BHe⁶⁺ at a bond length of 0.2: bounding the mean distance from the nucleus of charge 2 from both sides by a moment bootstrap

An electron moves around two fixed nuclei on the z axis: A, of charge 5, at z = −0.1, and B, of charge 2, at z = 0.1. The boron nucleus is A, not B. The electron's distances are a from A and b from B. E is the ground-state energy. In atomic units, without the constant Coulomb energy between A and B,
  H = −∇²/2 + V, with V = −5/a − 2/b.
Take it as known from a trial state that E ≤ −20.612. The trial state's other means are not bounds, however. The task is to bound the mean distance from the nucleus of charge 2 in the exact state, without a basis set.

The configurations are |a − b| ≤ 0.2 ≤ a + b. Let c = (a² + b² − 0.04)/(2ab), the cosine of the angle between the directions to A and B. The lowest state is unique and has no nodes, so it is a function of a and b. With Δ = ∇²,
  |∇a|² = 1, |∇b|² = 1, ∇a·∇b = c, Δa = 2/a, Δb = 2/b.
The quantity to bound is the mean of O = b. In the trial state, which comes from a large variational calculation, this mean is about 0.296 (computed).

Let ψ be the lowest state, ⟨X⟩ the mean of X with weight |ψ|², and g = ∇ ln ψ. For any function f, ⟨f(H − E)⟩ = 0, which after integrating by parts reads
  ⟨f|g|²/2 + f(V − E) − Δf/4⟩ = 0.
For any vector field Y, integrating by parts gives
  ⟨Y·g + div Y/2⟩ = 0,
where div(h∇v) = ∇h·∇v + hΔv. Here Y and ∇f must stay bounded near the charges, have no jumps, and grow at most like a power, so that no boundary term is left. The bootstrap keeps a few of these identities, forgets that they come from a wave function, and allows any probability distribution of the configuration and of g that satisfies them. The bound is the most extreme mean of any allowed distribution. An identity that this distribution already satisfies can't improve it alone. One that it violates may not either, if other distributions tie with it. To prove a bound, add the identities with multipliers, so that f and Y become sums. Completing the square in g gives
  ⟨f(V − E) − Δf/4 + div Y/2 − |Y|²/(2f)⟩ ≤ 0, provided that f ≥ 0.
As f ≥ 0, this stays true with E raised to −20.612. Call the function in these brackets U. Then if O + U ≥ C everywhere, ⟨O⟩ ≥ C, and if O − U ≤ C everywhere, ⟨O⟩ ≤ C. “Proved” means that this was verified rigorously for all configurations by Bernstein subdivision. Proved bounds are rounded outwards. Limits are for ε → 0⁺, and a vanishing probability can still add to a mean that is large there. The distributions are rounded, so they meet even the kept identities only to within about 3% of their terms.

Each round scans a list of 28 simple identities (26 for the upper bound) for single additions, taking each f with its matching Y. It also looks for groups, by adding all the identities up to some degree and, if they gain, dropping the least useful in turn. It sets aside additions that gain too little, are numerically doubtful, or would bring more than 6 new identities or 14 in all. Of the rest it keeps the one with the largest estimate of ln(old gap/new gap)/(n + 1), even if another has a better bound. Here n is the number of identities added, and the gap is to the trial state's mean of O. Any other additions shown are picked afterwards, and only if their bounds are worse and don't nearly tie. The tests on the distributions also come afterwards, and play no part in the choice.

First the lower bound. Start with (1), (2) and (3):
  (1) f = 1: ⟨|g|²⟩/2 − 5⟨1/a⟩ − 2⟨1/b⟩ − E = 0.
  (2) Y = ∇a: ⟨∇a·g⟩ + ⟨1/a⟩ = 0.
  (3) Y = ∇b: ⟨∇b·g⟩ + ⟨1/b⟩ = 0.
With f = 0.004 and Y = 0.02∇a + 0.02∇b, ⟨O⟩ ≥ 0.101 is proved.
The allowed distribution with the smallest ⟨O⟩ is about this one (computed), which no wave function has:
  probability 1 at a = 0.302, b = 0.102 (on the axis, on the side of B), with g = −5∇a − 5∇b
  probability 6.5ε at a = ε, b = 0.2 + ε (at A), with g = −5∇a − 5∇b

Round 1. Some of the candidate identities, tested on this distribution with E = −20.612:
  (4) f = a: ⟨a|g|²⟩/2 − ⟨1/a⟩/2 − 5 − 2⟨a/b⟩ − E⟨a⟩ = 0.
    Here the left side is 15.1 − 4.9 − 5.0 − 5.9 + 6.2 ≈ 5.5.
  (5) Y = b∇a: ⟨b∇a·g⟩ + ⟨b/a⟩ + ⟨c⟩/2 = 0.
    Here the left side is −1.02 + 1.64 + 0.50 ≈ 1.12.
  (6) f = b: ⟨b|g|²⟩/2 − ⟨1/b⟩/2 − 2 − 5⟨b/a⟩ − E⟨b⟩ = 0.
    Here the left side is 5.10 − 4.90 − 2.00 − 8.19 + 2.10 ≈ −7.89.
  (7) Y = b∇b: ⟨b∇b·g⟩ + 3/2 = 0.
    Here the left side is −1.02 + 1.50 ≈ 0.48.
  (8) f = b²: ⟨b²|g|²⟩/2 − 3/2 − 5⟨b²/a⟩ − 2⟨b⟩ − E⟨b²⟩ = 0.
    Here the left side is 0.52 − 1.50 − 1.47 − 0.20 + 0.21 ≈ −2.44.
  (9) Y = b²∇a: ⟨b²∇a·g⟩ + ⟨b²/a⟩ + ⟨bc⟩ = 0.
    Here the left side is −0.104 + 0.294 + 0.102 ≈ 0.292.
  (10) Y = b²∇b: ⟨b²∇b·g⟩ + 2⟨b⟩ = 0.
    Here the left side is −0.104 + 0.204 ≈ 0.100.
Adding identities to those kept so far would give (computed):
  (4) and (5): ⟨O⟩ ≥ 0.226
  (5), (6) and (7): ⟨O⟩ ≥ 0.175
  (8), (9) and (10): ⟨O⟩ ≥ 0.139
Keep (4) and (5). Leaving one of them out would give, for example (computed):
  (4) alone: ⟨O⟩ ≥ 0.118
With f = 0.0136 + 0.012a and Y = (0.04 + 0.17b)∇a + 0.045∇b, ⟨O⟩ ≥ 0.222 is proved.
The allowed distribution with the smallest ⟨O⟩ is about this one (computed), which no wave function has:
  probability 0.5 at a = 0.307, b = 0.107 (on the axis, on the side of B), with g = −3.37∇a − 2.6∇b
  probability 0.38 at a = 0.183, b = 0.383 (on the axis, on the side of A), with g = −6.65∇a − 2.85∇b
  probability 0.12 at a = 0.0375, b = 0.1625 (between A and B, on the side of A), with g = −4.81∇a − 3.2∇b
  probability 0.0084ε at a = 1/ε + 0.2, b = 1/ε (far away, on the axis, on the side of B), with g = −14.2∇a

Round 2. Some of the candidate identities, tested on this distribution with E = −20.612:
  (11) Y = a∇b: ⟨a∇b·g⟩ + ⟨a/b⟩ + ⟨c⟩/2 = 0.
    Here the left side is −1.69 + 1.64 + 0.38 ≈ 0.33.
  (6) as above.
    Here the left side is 8.39 − 3.20 − 2.00 − 7.45 + 4.68 ≈ 0.42.
  (7) as above.
    Here the left side is −1.79 + 1.50 ≈ −0.29.
  (12) Y = a∇a: ⟨a∇a·g⟩ + 3/2 = 0.
    Here the left side is −1.70 + 1.50 ≈ −0.20.
Adding identities to those kept so far would give (computed):
  (11): ⟨O⟩ ≥ 0.241
  (6) and (7): ⟨O⟩ ≥ 0.235
  (12): ⟨O⟩ ≥ 0.228
  (7): ⟨O⟩ ≥ 0.235
Keep (11). With f = 0.0252 + 0.026a and Y = (0.12 + 0.13b)∇a + (0.043 + 0.15a)∇b, ⟨O⟩ ≥ 0.238 is proved.
The allowed distribution with the smallest ⟨O⟩ is about this one (computed), which no wave function has:
  probability 0.43 at a = 0.116, b = 0.179 (on the side of A), with g = −5.08∇a − 2.14∇b
  probability 0.29 at a = 0.335, b = 0.135 (on the axis, on the side of B), with g = −4.06∇a − 2.75∇b
  probability 0.28 at a = 0.148, b = 0.348 (on the axis, on the side of A), with g = −5.69∇a − 2.24∇b
  probability 0.028ε at a = 1/ε, b = 1/ε + 0.2 (far away, on the axis, on the side of A), with g = −5∇a − 5.77∇b

Round 3. Some of the candidate identities, tested on this distribution with E = −20.612:
  (13) f = a³: ⟨a³|g|²⟩/2 − 3⟨a⟩ − 2⟨a³/b⟩ − 5⟨a²⟩ − E⟨a³⟩ = 0.
    Here the left side tends to +∞.
  (14) Y = a³∇a: ⟨a³∇a·g⟩ + 5⟨a²⟩/2 = 0.
    Here the left side tends to −∞.
  (15) Y = a³∇b: ⟨a³∇b·g⟩ + ⟨a³/b⟩ + 3⟨a²c⟩/2 = 0.
    Here the left side tends to −∞.
  (7) as above.
    Here the left side is −1.56 + 1.50 ≈ −0.06.
  (12) as above.
    Here the left side is −1.56 + 1.50 ≈ −0.06.
  (16) f = ab: ⟨ab|g|²⟩/2 − ⟨a/b⟩/2 − ⟨b/a⟩/2 − 2⟨a⟩ − 5⟨b⟩ − ⟨c⟩/2 − E⟨ab⟩ = 0.
    Here the left side tends to +∞.
  (17) Y = ab∇a: ⟨ab∇a·g⟩ + 3⟨b⟩/2 + ⟨ac⟩/2 = 0.
    Here the left side tends to −∞.
  (18) Y = ab∇b: ⟨ab∇b·g⟩ + 3⟨a⟩/2 + ⟨bc⟩/2 = 0.
    Here the left side tends to −∞.
  (8) as above.
    Here the left side tends to +∞.
  (9) as above.
    Here the left side tends to −∞.
  (10) as above.
    Here the left side tends to −∞.
Adding identities to those kept so far would give (computed):
  (13), (14) and (15): ⟨O⟩ ≥ 0.264
  (7): no gain (meaning under about 1% of what is left to gain)
  (12): ⟨O⟩ ≥ 0.243
  (16), (17) and (18): ⟨O⟩ ≥ 0.250
  (8), (9) and (10): ⟨O⟩ ≥ 0.253
Keep (13), (14) and (15). Leaving one of them out would give, for example (computed):
  (13) and (15) alone: ⟨O⟩ ≥ 0.259
  (13) and (14) alone: ⟨O⟩ ≥ 0.246
With f = 0.05106 + 0.0286a + 0.015a³ and Y = (0.263 + 0.07b − 0.6a³)∇a + (0.051 + 0.3a + 0.6a³)∇b, ⟨O⟩ ≥ 0.263 is proved.
The allowed distribution with the smallest ⟨O⟩ is about this one (computed), which no wave function has:
  probability 0.31 at a = 0.262, b = 0.134 (on the side of B), with g = −4.45∇a − 2.39∇b
  probability 0.21 at a = 0.085, b = 0.285 (on the axis, on the side of A), with g = −5.28∇a − 1.4∇b
  probability 0.21 at a = 0.112, b = 0.143 (on the side of A), with g = −5.01∇a − 1.57∇b
  probability 0.15 at a = 0.43, b = 0.38 (on the side of B), with g = −3.75∇a − 3.53∇b
  probability 0.12 at a = 0.44, b = 0.64 (on the axis, on the side of A), with g = −3.95∇a − 3.61∇b

Round 4. Some of the candidate identities, tested on this distribution with E = −20.612:
  (16) as above.
    Here the left side is 1.95 − 0.54 − 0.72 − 0.48 − 1.33 − 0.31 + 1.60 ≈ 0.17.
  (17) as above.
    Here the left side is −0.539 + 0.398 + 0.088 ≈ −0.053.
  (18) as above.
    Here the left side is −0.517 + 0.360 + 0.104 ≈ −0.053.
  (19) Y = a²∇b: ⟨a²∇b·g⟩ + ⟨a²/b⟩ + ⟨ac⟩ = 0.
    Here the left side is −0.491 + 0.292 + 0.177 ≈ −0.022.
  (12) as above.
    Here the left side is −1.56 + 1.50 ≈ −0.06.
  (6) as above.
    Here the left side is 6.14 − 2.55 − 2.00 − 7.19 + 5.47 ≈ −0.13.
  (7) as above.
    Here the left side is −1.61 + 1.50 ≈ −0.11.
Adding identities to those kept so far would give (computed):
  (16), (17) and (18): ⟨O⟩ ≥ 0.283
  (19): ⟨O⟩ ≥ 0.266
  (12): ⟨O⟩ ≥ 0.270
  (6) and (7): ⟨O⟩ ≥ 0.271
Keep (16), (17) and (18). Leaving one of them out would give, for example (computed):
  (16) and (18) alone: ⟨O⟩ ≥ 0.278
  (16) and (17) alone: ⟨O⟩ ≥ 0.276
With f = 0.06986 + 0.036a − 0.166ab + 0.1a³ and Y = (0.337 + 0.08b − 0.6ab + 0.04a³)∇a + (0.0826 + 0.27a − 0.5ab + 0.6a³)∇b, ⟨O⟩ ≥ 0.2822 is proved.

Now the upper bound. Start with (1), (2) and (3).
No bound is found with these alone, so the search first adds (8), (9) and (10).
With f = 0.0049 + 0.1517b² and Y = (0.027 + 0.73b²)∇a + (0.01 + 0.22b²)∇b, ⟨O⟩ ≤ 0.3074 is proved.
The allowed distribution with the largest ⟨O⟩ is about this one (computed), which no wave function has:
  probability 0.624 at a = 0.134, b = 0.225 (on the side of A), with g = −5.08∇a − 1.68∇b
  probability 0.22 at a = 0.28, b = 0.35 (on the side of A), with g = −4.96∇a − 1.57∇b
  probability 0.15 at a = 0.39, b = 0.59 (on the axis, on the side of A), with g = −4.87∇a − 1.5∇b
  probability 0.006 at a = 0.035, b = 0.165 (between A and B, on the side of A), with g = −5.19∇a − 1.77∇b
  probability ε at a = 0.2 + ε, b = ε (at B), with g = −5.51∇a − 2.04∇b

Round 1. Some of the candidate identities, tested on this distribution with E = −20.612:
  (7) as above.
    Here the left side is −1.57 + 1.50 ≈ −0.07.
  (4) as above.
    Here the left side is 3.95 − 3.00 − 5.00 − 1.70 + 4.20 ≈ −1.55.
  (11) as above.
    Here the left side is −1.06 + 0.85 + 0.31 ≈ 0.10.
  (18) as above.
    Here the left side is −0.418 + 0.306 + 0.109 ≈ −0.003.
Adding identities to those kept so far would give (computed):
  (4) and (7): ⟨O⟩ ≤ 0.3017
  (11): ⟨O⟩ ≤ 0.3062
  (18): no gain
Keep (4) and (7). Leaving one of them out would give, for example (computed):
  (7) alone: ⟨O⟩ ≤ 0.3063
  (4) alone: ⟨O⟩ ≤ 0.3048
With f = 0.0063 − 0.003a + 0.136b² and Y = (0.035 + 0.57b²)∇a + (0.0116 − 0.05b + 0.3b²)∇b, ⟨O⟩ ≤ 0.302 is proved.
The allowed distribution with the largest ⟨O⟩ is about this one (computed), which no wave function has:
  probability 0.587 at a = 0.128, b = 0.211 (on the side of A), with g = −5.04∇a − 1.2∇b
  probability 0.22 at a = 0.247, b = 0.447 (on the axis, on the side of A), with g = −4.55∇a − 1.5∇b
  probability 0.15 at a = 0.72, b = 0.52 (on the axis, on the side of B), with g = −4.62∇a − 1.63∇b
  probability 0.043 at a = 0.245, b = 0.045 (on the axis, on the side of B), with g = −6.19∇a − 1.7∇b

Round 2. Some of the candidate identities, tested on this distribution with E = −20.612:
  (20) Y = a²∇a: ⟨a²∇a·g⟩ + 2⟨a⟩ = 0.
    Here the left side is −0.641 + 0.496 ≈ −0.145.
  (21) f = a²: ⟨a²|g|²⟩/2 − 3/2 − 2⟨a²/b⟩ − 5⟨a⟩ − E⟨a²⟩ = 0.
    Here the left side is 2.00 − 1.50 − 0.57 − 1.24 + 2.13 ≈ 0.82.
  (22) Y = b³∇a: ⟨b³∇a·g⟩ + ⟨b³/a⟩ + 3⟨b²c⟩/2 = 0.
    Here the left side is −0.281 + 0.152 + 0.142 ≈ 0.013.
  (23) Y = b³∇b: ⟨b³∇b·g⟩ + 5⟨b²⟩/2 = 0.
    Here the left side is −0.268 + 0.277 ≈ 0.009.
  (24) f = a²b: ⟨a²b|g|²⟩/2 − ⟨a²/b⟩/2 − 3⟨b⟩/2 − 2⟨a²⟩ − 5⟨ab⟩ − ⟨ac⟩ − E⟨a²b⟩ = 0.
    Here the left side is 0.94 − 0.14 − 0.45 − 0.21 − 0.48 − 0.20 + 1.00 ≈ 0.46.
  (5) as above.
    Here the left side is −1.78 + 1.48 + 0.32 ≈ 0.02.
  (25) Y = a²b∇a: ⟨a²b∇a·g⟩ + 2⟨ab⟩ + ⟨a²c⟩/2 = 0.
    Here the left side is −0.301 + 0.194 + 0.049 ≈ −0.058.
  (6) as above.
    Here the left side is 5.34 − 2.26 − 2.00 − 7.41 + 6.23 ≈ −0.10.
  (11) as above.
    Here the left side is −1.32 + 0.92 + 0.32 ≈ −0.08.
Adding identities to those kept so far would give (computed):
  (20): ⟨O⟩ ≤ 0.3010
  (5): ⟨O⟩ ≤ 0.3016
  (20), (21), (22), (23), (24) and (25): ⟨O⟩ ≤ 0.2974
  (5) and (6): ⟨O⟩ ≤ 0.3014
  (11): ⟨O⟩ ≤ 0.3010
Keep (20), (21), (22), (23), (24) and (25). Leaving one of them out would give, for example (computed):
  (20), (21), (22), (23) and (24) alone: ⟨O⟩ ≤ 0.2984
  (20), (21), (22), (24) and (25) alone: ⟨O⟩ ≤ 0.3008
With f = 0.0027 + 0.0056a − 0.0634a² + 0.14004b² + 0.084a²b and Y = (0.02318 − 0.33a² + 0.46b² + 0.5a²b + 0.35b³)∇a + (0.00435 − 0.057b + 0.505b² − 0.34b³)∇b, ⟨O⟩ ≤ 0.29749 is proved.

Together, 0.2822 ≤ ⟨O⟩ ≤ 0.29749.